The ground-state spin of spins 1/2 on a pentagonal prism with all its sides capped

All 15 sites have spin s = 1/2. H = Σ J Sᵢ·Sⱼ over 35 bonds:
J = 1 on the path 1–2–…–5, the path 6–7–…–10, 1–5, 1–11, 1–15, 2–11, 2–12, 3–12, 3–13, 4–13, 4–14, 5–14, 5–15, 6–10, 6–11, 6–15, 7–11, 7–12, 8–12, 8–13, 9–13, 9–14, 10–14, 10–15
J = −1 on 1–6, 2–7, 3–8, 4–9, 5–10
Without diagonalizing, which total spin from 1/2 to 15/2 has the least energy E(S)? M is the total Sᶻ.

Bounds are rounded outwards (lower ones down, upper ones up). Differences and the percentage come from the printed bounds.

Lieb–Mattis fails on the loop 1–2–11–1, with its 3 antiferromagnetic bonds. A best collinear state turns 2, 3, 5, 7, 8, 10 down and frustrates 10 bonds, for an energy −8.75 + 2×2.5 = −3.75 and |M| = 3/2. Others tie with it at |M| = 1/2 and 5/2.

S(A) sums the spins on the sites A, and a ⊗ b → c gives the sizes of two spins and of their sum. In a coupled state Sᵢ acts as gᵢS(A) (projection theorem), with g = 1 at first. Joining A to B adds the energy K times the product S(A)·S(B), where K = Σ J gᵢgⱼ over the bonds between them:
  Align S(1,6) to 1: g = 1/2, inner bonds −1×0.25 = −0.25.
  Align S(2,5,7,10) to 2: g = 1/4, inner bonds −2×1×0.25 = −0.5.
  Align S(3,8) to 1: g = 1/2, inner bonds −1×0.25 = −0.25.
  Align S(4,9) to 1: g = 1/2, inner bonds −1×0.25 = −0.25.
  Align S(11,15) to 1: g = 1/2.
  S(3,8) with S₁₂, 1 ⊗ 1/2 → 1/2: product (0.75 − 2 − 0.75)/2 = −1, K = 2×1×(1/2) = 1, energy −1; g scales by (2 − 1)/0.75 = 4/3 and −1/3.
  S(4,9) with S₁₄, 1 ⊗ 1/2 → 1/2: product (0.75 − 2 − 0.75)/2 = −1, K = 2×1×(1/2) = 1, energy −1; g scales by (2 − 1)/0.75 = 4/3 and −1/3.
  S(3,8,12) with S(4,9,14), 1/2 ⊗ 1/2 → 1: product (2 − 0.75 − 0.75)/2 = 0.25, K = 2×1×(2/3)×(2/3) = 8/9, energy 2/9; g scales by 1/2 and 1/2.
  S(3,4,8,9,12,14) with S₁₃, 1 ⊗ 1/2 → 1/2: product (0.75 − 2 − 0.75)/2 = −1, K = 4×1×(1/3) = 4/3, energy −4/3; g scales by (2 − 1)/0.75 = 4/3 and −1/3.
  S(1,6) with S(11,15), 1 ⊗ 1 → 1: product (2 − 2 − 2)/2 = −1, K = 4×1×(1/2)×(1/2) = 1, energy −1; g scales by 1/2 and 1/2.
  S(1,6,11,15) with S(2,5,7,10), 1 ⊗ 2 → 1: product (2 − 2 − 6)/2 = −3, K = 8×1×(1/4)×(1/4) = 0.5, energy −1.5; g scales by (2 − 3)/2 = −1/2 and 3/2.
  S(1,2,5,6,7,10,11,15) with S(3,4,8,9,12,13,14), 1 ⊗ 1/2 → 1/2: product (0.75 − 2 − 0.75)/2 = −1, K = 4×1×(3/8)×(4/9) + 4×1×(−2/9)×(3/8) = 1/3, energy −1/3.
So min E ≤ −3×0.25 − 0.5 − 3×1 + 2/9 − 4/3 − 1.5 − 1/3 = −259/36, with S = 1/2. A matrix-product state certifies E(1/2) ≤ −7.6786. Any sector with a lower bound above that is out.

Split H − 3M into solvable pieces and their symmetry images, whose minima add up to a lower bound. M′ is a piece's own M:
  −S₁·S₆ is least at 1/2 ⊗ 1/2 → 1: −0.25; likewise S₂·S₇, S₃·S₈, S₄·S₉ and S₅·S₁₀
  0.5 S(1,2,11)² − 1.5M′ is least at spin 1/2: 0.5×0.75 − 1.5×(1/2) = −0.375 [10 images]
The pieces' fields total 2×1.5 = 3 on every site. Subtract the squares' s(s+1) terms, 11.25. The sum is −5×0.25 − 10×0.375 − 11.25 = −16.25, so at M = S, E(S) ≥ −16.25 + 3S. That reaches −7.6786 at S ≈ 2.86, and excludes S ≥ 7/2.

A moment bound minimizes ⟨H⟩ requiring only ⟨O†O⟩ ≥ 0 for spin polynomials O of a given degree (at degree 3, scalars and vectors on connected sites), and that S² acts as S(S+1) in the moments used. Optimality adds two facts about a sector's lowest state: ⟨[H, Sᵢ·Sⱼ×Sₖ]⟩ = 0, and ⟨[O, [H, O]]⟩ ≥ 0 for O = Σ c Sᵢ·Sⱼ. Certified bounds on E(S) (costs are for S = 1/2), with a dash where one wasn't run:
S | multiplets | degree 1 (10 moments, <0.1 s) ≥ | degree 2 (251, 0.4 s) ≥ | + optimality (251, 0.7 s) ≥ | + degree 3 (1719, 6 s) ≥ | trial ≤
1/2 | 1430 | −14.8501 | −8.0910 | −8.0299 | −7.7796 | −7.6786
3/2 | 2002 | −14.2501 | −7.8075 | −7.7175 | −7.4474 | −7.2304
5/2 | 1638 | −13.2501 | −6.9236 | – | – | –
The spins not listed are already excluded.

Degree 1 removes none; degree 2 removes S = 5/2; optimality removes none; degree 3 removes S = 3/2. E(1/2) is enclosed to 0.101 (1.3% of 7.6786). So the ground state has S = 1/2. The lowest level of another spin lies between −7.4474 + 7.6786 = 0.2312 and −7.2304 + 7.7796 = 0.5492 higher. In H − hM, no higher spin crosses before h = 0.2312.

Uncertified, symmetrized ⟨Sᵢ·Sⱼ⟩ at S = 1/2 in the last relaxation (trial state in brackets), for one bond of each symmetry class: −0.16 (−0.14) on 1–2, 0.24 (0.24) on 1–6, −0.25 (−0.25) on 1–11.